Is there a gap in a qutrit chain with the moves 01 ↔ 10, 11 ↔ 21 and 20 ↔ 22?

Each site of an infinite chain has the states |0⟩, |1⟩, |2⟩, and H = Σhᵢ, where hᵢ acts on 2 consecutive sites as P₁ + 2P₂ + P₃ + P₄, with orthogonal projectors on
P₁: |01⟩ + 2|10⟩
P₂: 3|11⟩ − |21⟩
P₃: 2|20⟩ − 3|22⟩
P₄: |02⟩
Bound Δ, the infimum of the positive spectrum over all finite defects and domain walls between zero-energy states.

All bounds are rounded outwards (lower ones down, upper ones up). The percentage width comes from the printed bounds, as does the percentage after “at least”, which is rounded down.

Up to period 3, the repeating pattern on which no term acts is 0.

Upper bounds. H maps a finite defect in such patterns only to other shapes and positions of it, and any positive level among these is at least Δ (z is the Bloch phase per step, tried at ±1). A search of hundreds of defects for low levels gave these examples:
- …000 1 000… only hops, in steps of 1. On it 5H = 5 + 2z + 2z⁻¹. At z = −1 this is 1/5.
- …000 12 000… reaches more than 1000 shapes. Keeping 3, 10, 40, 200, 1000 of them, always adding the narrowest neighbour (widths up to 3, 5, 7, 9, 11), and minimizing ⟨H²⟩/⟨H⟩, which ignores zero modes, gives Δ ≤ 0.601, 0.192, 0.15394, 0.15376, 0.15376.

On 3 sites, h₁+h₂ splits the strings on which it acts into connected classes:
001 010 100: [[1,2,0], [2,5,2], [0,2,4]]/5, eigenvalues 0, 3/5, 7/5
002: 1
the 10 strings connected to 011: eigenvalues 0.00672, 0.0940, 0.625, 0.746, …
012 102: [[1,2], [2,9]]/5, characteristic polynomial 5x² − 10x + 1, eigenvalues (5 − 2√5)/5, (5 + 2√5)/5
020 022: [[17,−6], [−6,22]]/13, eigenvalues 1, 2
112 212: [[9,−3], [−3,1]]/5, eigenvalues 0, 2
120 122: [[4,−6], [−6,9]]/13, eigenvalues 0, 1
200 202 220 222: [[4,0,−6,0], [0,17,0,−6], [−6,0,13,−6], [0,−6,−6,18]]/13, characteristic polynomial 2197x⁴ − 8788x³ + 10985x² − 4394x + 144, eigenvalues 0.0359, 0.734, 1.27, 1.96

Lower bounds. Let εₘ be the least nonzero level of m consecutive terms with open ends. Terms more than 1 apart commute, so their products are ≥ 0, and ‖h‖ ≤ 2. Squaring the block and adding its translates, as Knabe did, then gives Δ ≥ (mεₘ − 2)/(m − 1), which no length below makes positive. More flexibly, a semidefinite program makes Σᵢⱼhᵢhⱼ/(m − |i − j|) − γΣhᵢ/m + Y⊗1 − 1⊗Y ≥ 0 on the block, where Y acts on the excited states of m − 1 terms, within each class of strings that they connect. Over all translates Y cancels and only distant products are missing, so H² ≥ γH and Δ ≥ γ.
m | largest matrix | εₘ ≥ | in the class of | unknowns in Y | γ | seconds
2 | 10 | 0.00671 | 011 | 4 | fails (≈ −1.8) | 0.02
3 | 36 | 0.0177 | 0011 | 77 | 0.0166 | 0.06
4 | 116 | 0.0182 | 00011 | 809 | 0.107 | 0.4
5 | 358 | 0.0361 | 000011 | 7997 | 0.15303 | 80

What mattered at m = 4. Each version of that inequality is limited by a worst block state (uncertified), whose products at distance 0, 1, … add up to about the best γ, in units of its energy. With Y = 0 it has 50, 50, <1, ≈0% of its energy on successive terms, whereas Y forces equal shares.
version | % of its energy in the leading parts of h | products by distance | γ
Y = 0 | P₂: 99, P₃: 1, the rest: <1 | 1.989, −2.529, 0.0002, ≈0 | none
no products beyond distance 1 | P₃: 69, P₄: 14, P₂: 10, P₁: 7 | 1.103, −1.177 | none
full | P₃: 63, P₄: 17, P₁: 15, P₂: 5 | 1.053, −1.080, 0.109, 0.026 | 0.107

So 0.15303 ≤ Δ ≤ 0.15376, a width of 0.47% of the upper bound. The level ε₅ ≤ 0.0362, with <1, 3, 44, 47, 6% of its energy on successive terms, lies at least 76% below Δ: the ends put it inside the bulk gap.